H at 4 bohr from a dielectric, m = 1: a lower bound from the local energy, built term by term

An electron is kept in z > 0 by a hard wall, and is at distance b from a nucleus B of charge 1, fixed on the z axis at z = 4. Its distance from B's mirror image A is a. The medium behind the wall gives each charge an image of −0.2 times that charge. E is the lowest level with angular momentum 1 about the z axis. In atomic units, without the constant Coulomb energy between A and B,
  H = −∇²/2 + V, with V = 1/(5a) − 1/b − 1/(20z).
A large variational calculation gives E ≈ −0.104153 (computed), and the continuum for this symmetry starts at −0.00125. The task is to prove a lower bound without a basis set.

Use the prolate spheroidal coordinates λ = (a + b)/8 and μ = (a − b)/8, and let p = λ² − μ², so that λ ≥ 1, 0 ≤ μ ≤ 1 and V = −1/(80λμ) − λ/(5p) − 3μ/(10p). The lowest state is unique and has no nodes beyond those that its symmetry forces, so it is χ times a function of λ and μ, where χ = x + iy. As ∇²χ = 0, ∇²(χf) = χΔf, where Δf = ∇²f + 2∇χ·∇f/χ. Then
  |∇λ|² = (λ² − 1)/(16p), |∇μ|² = (1 − μ²)/(16p), ∇λ·∇μ = 0, Δλ = λ/(4p), Δμ = −μ/(4p).

The local energy of φ = χ exp(−S) is
  W = Hφ/φ = V + ΔS/2 − |∇S|²/2.
For any state ψ of this form, integration by parts gives ⟨ψ|H − W|ψ⟩ = ∫|∇ψ − ψ∇φ/φ|²/2 ≥ 0, so E ≥ inf W (Barta's inequality). Here S must be finite inside the region. It may have cusps, but no kink across a surface, which would add a delta function to W. W is concave in the coefficients of S, so optimizing them is a convex problem with one constraint for each configuration, and only a few constraints are active. Adding a multiple of f to S changes W at the rate Δf/2 − ∇S·∇f. It can raise the best bound by at most its coefficient times the sum of these rates, weighted by the active constraints' Lagrange multipliers. Limits are for ε → 0⁺. Where W diverges, the constraint is that its leading coefficient is not negative, and the rates are those of that coefficient. The rates use the printed coefficients. Multipliers and optimized values are only computed. The multipliers add up to 1, apart from those where W diverges, and negligible ones are left out. “Proved” means that W ≥ the bound, with its denominators cleared, was verified rigorously for all configurations by Bernstein subdivision. Proved bounds are rounded down, and the gaps and their percentages come from the bounds and E as printed.

Start with S = αλ + βμ + γ ln(λμ), for which
  W = −γ(λ² − 1)/(32λ²p) − γ(1 − μ²)/(32μ²p) − 1/(80λμ) + (5α − 8)λ/(40p) − (5β + 12)μ/(40p) − (γ/λ + α)²(λ² − 1)/(32p) − (1 − μ²)(γ/μ + β)²/(32p).
With γ = −0.13, β = −1.98 and α = 2.02, E ≥ −0.139 is proved, which leaves a gap of 0.035 to the computed E.
At the optimum, the active constraints are:
  (1) λ = 1/ε + 1, μ = 0.57ε (far away): W → −α²/32 − 625γ²/6498 − 625γ/6498 − 5/228, multiplier 0.67
  (2) λ = 1, μ = 0.27 (between A and B, 2.9 from B): multiplier 0.33
  (3) λ = 1 + ε, μ = 1 (at B): εW → α/16 − β/16 − 1/4, multiplier 0.63
Constraint (2) lies on λ = 1, where
  W = −γ/(32μ²) − 1/(80μ) + (5α − 8)/(40(1 − μ²)) − (5β + 12)μ/(40(1 − μ²)) − (γ/μ + β)²/32.

Each new term comes from a scan of simple ones, with constants sized from the variational wave function. Every candidate in turn is added, with all the coefficients roughly optimized, and one is picked by how much of the gap it closes, with a penalty for a long Δf. The other candidates shown are sampled afterwards, favouring those that gain, but leaving out any that beat it or nearly tie. Pairs of the candidates shown are tried too, though some may be skipped. A pair is kept only if it looks clearly better than those tried that include the term picked and have no tiny coefficient. The search also tries dropping a term that it added earlier, or changing any constant in it. These tries are reported only when they are adopted.

Round 1. About 60 candidates are tried for a term δf, including these:
  f = ln(λ), Δf = (1/λ² + 3)/(16p).
  f = 1/(3 + μ), Δf = (4μ/(3 + μ)² + 2(1 − μ²)/(3 + μ)³)/(16p).
  f = λμ², Δf = (λ − 3λμ²)/(8p).
  f = μ³, Δf = 3(μ − 3μ³)/(8p).
  f = μ⁶, Δf = 3(5μ⁴ − 9μ⁶)/(8p).
  f = μ²/λ², Δf = (1/λ² − 3μ²/λ⁴ − 6μ²/λ²)/(8p).
  f = μ⁴/λ², Δf = 3(2μ²/λ² − μ⁴/λ⁴ − 5μ⁴/λ²)/(8p).
With all the coefficients optimized again:
  f | rates at (1), (2), (3) | weighted sum | best δ | bound
  ln(λ) | 0, 0.13, 0.063 | 0.083 | 0.54 | −0.116
  1/(3 + μ) | 0, −0.0092, 0.0039 | −0.00058 | −4.7 | −0.137
  λμ² | 0, 0.136, −0.0625 | 0.0055 | no gain (meaning under about 1% of what is left to gain)
  μ³ | 0, 0.076, −0.19 | −0.095 | −0.036 | −0.136
  μ⁶ | 0, 0.0060, −0.38 | −0.24 | −0.018 | −0.137
  μ²/λ² | 0, 0.11, −0.25 | −0.12 | −0.19 | −0.130
  μ⁴/λ² | 0, 0.035, −0.38 | −0.23 | −0.029 | −0.135
Keep ln(λ), so that S = αλ + βμ + γ ln(λμ) + δ ln(λ).
With δ = 0.6, γ = −0.4, β = −1.63 and α = 1.8, E ≥ −0.1167 is proved, which leaves a gap of 0.013.
At the optimum, the active constraints are:
  (1) λ = 2.02, μ = 0.24 (7.1 from B): multiplier 0.86
  (2) λ = 1.23, μ = 1 (on the axis, 0.92 from B): multiplier 0.14
Constraint (2) lies on μ = 1, where
  W = −(γ + δ)/(32λ²) − 1/(80λ) − (5β − 5δ + 12)/(40(λ² − 1)) + (5α − 8)λ/(40(λ² − 1)) − (γ/λ + δ/λ + α)²/32.

Round 2. About 50 candidates are tried for a term ηf, including these:
  f = μ²/λ, Δf = (1/λ − μ²/λ³ − 6μ²/λ)/(8p).
  f = μ⁶.
  f = μ⁴/λ².
  f = μ⁴/λ, Δf = (6μ²/λ − μ⁴/λ³ − 15μ⁴/λ)/(8p).
  f = 1/(1.5 + μ), Δf = (4μ/(1.5 + μ)² + 2(1 − μ²)/(1.5 + μ)³)/(16p).
  f = μ²/(5 + λ), Δf = (2(1 − 5μ²)/(5 + λ) − 4λμ²/(5 + λ)² + 2μ²(λ² − 1)/(5 + λ)³)/(16p).
  f = μ²/(0.2 + μ²), Δf = 5(1 − 20μ² − 5μ⁴)/(8(1 + 5μ²)³(λ² − μ²)).
With all the coefficients optimized again:
  f | rates at (1), (2) | weighted sum | best η | bound
  μ²/λ | 0.018, −0.48 | −0.052 | −0.16 | −0.1120
  μ⁶ | 0.00092, −1.5 | −0.21 | −0.056 | −0.1121
  μ⁴/λ² | 0.0018, −0.75 | −0.10 | −0.17 | −0.1106
  μ⁴/λ | 0.0037, −0.88 | −0.12 | −0.13 | −0.1104
  1/(1.5 + μ) | −0.011, 0.039 | −0.004 | −4.6 | −0.1070
  μ²/(5 + λ) | 0.0049, −0.083 | −0.0074 | −2.4 | −0.1075
  μ²/(0.2 + μ²) | 0.064, −0.068 | 0.046 | 0.38 | −0.1093
Keep 1/(1.5 + μ), so that S = αλ + βμ + γ ln(λμ) + δ ln(λ) + η/(1.5 + μ).
With η = −4.5, δ = 1.04, γ = −0.88, β = −1.98 and α = 1.746, E ≥ −0.1072 is proved, which leaves a gap of 0.0030.
At the optimum, the active constraints are:
  (1) λ = 1.46, μ = 0.75 (2.8 from B): multiplier 0.61
  (2) λ = 2.42, μ = 0.24 (8.7 from B): multiplier 0.33
  (3) λ = 1/ε + 1, μ = 0.53ε (far away): W → −α²/32 − 625γ²/5618 − 625γ/5618 − 5/212, multiplier 0.06

Round 3. About 45 candidates are tried for a term ζf, including these:
  f = μ²/λ.
  f = ln(3 + λ − μ), Δf = (4(λ + μ)/(3 + λ − μ) + (μ² − λ²)/(3 + λ − μ)²)/(16p).
  f = 1/(1 + λ + μ), Δf = (4(μ − λ)/(1 + λ + μ)² + 2(λ² − μ²)/(1 + λ + μ)³)/(16p).
  f = ln(1 + λμ), Δf = (μ² − λ²)/(16p(1 + λμ)²).
With all the coefficients optimized again:
  f | rates at (1), (2), (3) | weighted sum | best ζ | bound
  μ²/λ | −0.0094, 0.012, 0 | −0.0018 | no gain
  ln(3 + λ − μ) | 0.012, −0.017, 0 | 0.0017 | 1.0 | −0.10574
  1/(1 + λ + μ) | 0.00069, 0.0017, 0 | 0.00098 | 0.67 | −0.10670
  ln(1 + λμ) | −0.0096, 0.038, 0.054 | 0.0099 | 0.24 | −0.10498
Keep ln(1 + λμ), so that S = αλ + βμ + γ ln(λμ) + δ ln(λ) + η/(1.5 + μ) + ζ ln(1 + λμ).
With ζ = 0.24, η = −4.3, δ = 0.98, γ = −0.977, β = −2 and α = 1.768, E ≥ −0.10502 is proved, which leaves a gap of 0.00087.
At the optimum, the active constraints are:
  (1) λ = 1.66, μ = 0.76 (3.6 from B): multiplier 0.83
  (2) λ = 1/ε + 1, μ = 0.67ε (far away): W → −α²/32 − 625γ²/8978 − 625γζ/11189 − 625ζ²/55778 − 625γ/8978 − 625ζ/55778 − 5/268, multiplier 0.08
  (3) λ = 1, μ = 0.27 (between A and B, 2.9 from B): multiplier 0.05
  (4) λ = 1.51, μ = 0.32 (4.8 from B): multiplier 0.04

Round 4. About 35 candidates are tried for a term κf, including these:
  f = μ/(0.5 + λ), Δf = (−4μ/(0.5 + λ) − 4λμ/(0.5 + λ)² + 2μ(λ² − 1)/(0.5 + λ)³)/(16p).
  f = λμ⁴, Δf = 3λ(μ² − 2μ⁴)/(4p).
  f = μ/λ, Δf = −(μ/λ³ + 3μ/λ)/(8p).
  f = ln(5 + λ²μ²), Δf = −(λ²μ² − 5)/(8(5 + λ²μ²)²).
  f = μ/λ², Δf = −3(μ/λ⁴ + μ/λ²)/(8p).
  f = λ², Δf = (5λ² − 1)/(8p). It makes ε²W → −κ²/8 at λ = 1/ε + 1, μ = 1, so κ = 0.
  f = λμ³, Δf = λ(3μ − 7μ³)/(8p).
With all the coefficients optimized again:
  f | rates at (1), (2), (3), (4) | weighted sum | best κ | bound
  μ/(0.5 + λ) | −0.0040, 0, 0.13, 0.036 | 0.0046 | 0.14 | −0.10452
  λμ⁴ | 0.023, 0, 0.045, 0.038 | 0.023 | 0.0022 | −0.10494
  μ/λ | −0.0019, 0, 0.18, 0.048 | 0.0093 | 0.054 | −0.10454
  ln(5 + λ²μ²) | −0.0048, 0.030, 0.039, 0.032 | 0.0016 | 0.016 | −0.10497
  μ/λ² | 0.0086, 0, 0.14, 0.035 | 0.016 | 0.026 | −0.10461
  λμ³ | 0.00037, 0, 0.10, 0.071 | 0.0081 | 0.0040 | −0.10496
Keep μ/(0.5 + λ), so that S = αλ + βμ + γ ln(λμ) + δ ln(λ) + η/(1.5 + μ) + ζ ln(1 + λμ) + κμ/(0.5 + λ).
With κ = 0.14, ζ = 0.33, η = −4.27, δ = 0.978, γ = −1, β = −2.095 and α = 1.7721, E ≥ −0.10453 is proved, which leaves a gap of 0.00038.
At the optimum, the active constraints are:
  (1) λ = 1.68, μ = 0.73 (3.8 from B): multiplier 0.77
  (2) λ = 2.98, μ = 0.26 (11 from B): multiplier 0.19
  (3) λ = 1, μ = 0.79 (between A and B, 0.84 from B): multiplier 0.02
  (4) λ = 1, μ = 0.2 (between A and B, 3.2 from B): multiplier 0.02
  (5) λ = 1, μ = ε (at the wall, between A and B, 4.0 from B): ε²W → −γ²/32 − γ/32, multiplier 0.064

Round 5. About 25 candidates are tried for a term νf, including these:
  f = λμ, Δf = 0.
  f = μ⁴/λ.
  f = μ⁴/λ².
  f = ln(5 + λ²μ²).
With all the coefficients optimized again:
  f | rates at (1), (2), (3), (4), (5) | weighted sum | best ν | bound
  λμ | −0.018, 0.052, 0.14, 0.33, 0 | 0.0054 | 0.029 | −0.10438
  μ⁴/λ | 0.017, 0.0015, −0.13, 0.024, 0 | 0.011 | 0.0028 | −0.10450
  μ⁴/λ² | 0.014, 0.00051, −0.26, 0.024, 0 | 0.0062 | 0.0015 | −0.10452
  ln(5 + λ²μ²) | −0.0016, 0.023, 0.048, 0.038, 0 | 0.0049 | 0.032 | −0.10441
Keep λμ, so that S = αλ + βμ + γ ln(λμ) + δ ln(λ) + η/(1.5 + μ) + ζ ln(1 + λμ) + κμ/(0.5 + λ) + νλμ.
With ν = 0.03, κ = 0.15, ζ = 0.25, η = −4.45, δ = 1, γ = −1, β = −2.1268 and α = 1.7654, E ≥ −0.10439 is proved, which leaves a gap of 0.00024.

In all, S = 1.7654λ − 2.1268μ − ln(λμ) + ln(λ) − 4.45/(1.5 + μ) + 0.25 ln(1 + λμ) + 0.15μ/(0.5 + λ) + 0.03λμ
gives E ≥ −0.10439. The gap is 0.68% of the first one, and 0.23% of the binding energy. Optimized, all the terms give −0.10438, and leaving out one that was added earlier would give:
  without ln(λ): −0.1160
  without 1/(1.5 + μ): −0.1083
  without ln(1 + λμ): −0.10519
  without μ/(0.5 + λ): −0.10496